Ground-state phase diagram of the 3-state Potts model on the checkerboard lattice

The infinite checkerboard lattice consists of the integer points (x, y) with x + y odd, with metric R² = x² + y². Only symmetries that also keep the grid of points with x and y both even count. Each site has one of 3 colours s, and H = Σ J δ(sᵢ, sⱼ), counting each pair once, with couplings labelled by symmetry class.

class | R² | example | pairs per site
1 | 2 | (1,0) to (0,1) | 2
2 | 4 | (−1,0) to (1,0) | 1

Bound the ground-state energy per site, E₀, for all real J₁ and J₂.

With spatial averages P = ⟨δ(sᵢ, sⱼ)⟩, the energy per site is E = 2J₁P₁ + J₂P₂. An inequality that holds in every state of a small cluster can be averaged over all the cluster's symmetry images. That makes it a linear constraint on these moments in any configuration, periodic or not. Below, a, b, c, … are the values on a cluster's sites, in order, and brackets give the classes of their pairs.

On the right triangle a (−1,0), b (1,0), c (0,1) [ac, bc in class 1; ab in 2], weights 1, 1, −1 give ⟨Σ N²⟩ = 3 − 4P₁ + 2P₂ ≥ 1, or L₁ = 1 − 2P₁ + P₂ ≥ 0. Here N is the total weight of the sites of one colour, and 3 integers with a given sum have the least Σ N² when as equal as possible.
On the square a (0,−1), b (−1,0), c (1,0), d (0,1) [ab, ac, bd, cd in 1; ad, bc in 2], unit weights give ⟨Σ N²⟩ = 4 + 8P₁ + 4P₂ ≥ 4+1+1, or L₂ = −1 + 4P₁ + 2P₂ ≥ 0.

These, with the obvious P₁ ≥ 0, P₂ ≥ 0 and 1 − P₂ ≥ 0, enclose a polygon with 5 vertices. As E is linear, its least value at a vertex bounds E₀ from below.

vertex | k with Lₖ = 0 | P₁ | P₂ | E
I | 1 | 1 | 1 | 2J₁ + J₂
II | – | 0 | 1 | J₂
III | 1 | 1/2 | 0 | J₁
IV | 2 | 1/4 | 0 | J₁/2
V | 2 | 0 | 1/2 | J₂/2

Periodic structures realize these:
I: colour 1 everywhere.
II: colour 1 where x ≡ 0 mod 2; otherwise colour 2 (2-site cell).
III: colour 1 where x − y ≡ 1 mod 4; otherwise colour 2 (4-site √2×√2 cell).
IV: colour 1 at (1,0); colour 2 at (0,1); otherwise colour 3, with periods (2,2), (2,−2) (4-site √2×√2 cell).
V: colour 1 at (0,1); colour 2 at (0,3); otherwise colour 3, with periods (2,2), (2,−2) (4-site √2×√2 cell).

As all 5 are realized, the bound is always exact. A realized vertex is a ground state wherever no adjacent vertex (in brackets) is lower:
I: J₁ ≤ 0 (II), J₁ + J₂ ≤ 0 (III).
II: J₁ ≥ 0 (I), J₂ ≤ 0 (V).
III: J₁ + J₂ ≥ 0 (I), J₁ ≤ 0 (IV).
IV: J₁ ≥ 0 (III), J₂ ≥ J₁ (V).
V: J₂ ≥ 0 (II), J₁ ≥ J₂ (IV).

The last table starts from the box in which each moment has its own range, and admits the Lₖ by cluster size. It counts the region's vertices and those that a structure realizes. The searches whose results were kept took 0.2 s.

inequalities | vertices | realized | relative area
none | 4 | 2 | 1.45
up to 3 sites | 4 | 3 | 1.09
up to 4 sites | 5 | 5 | 1.00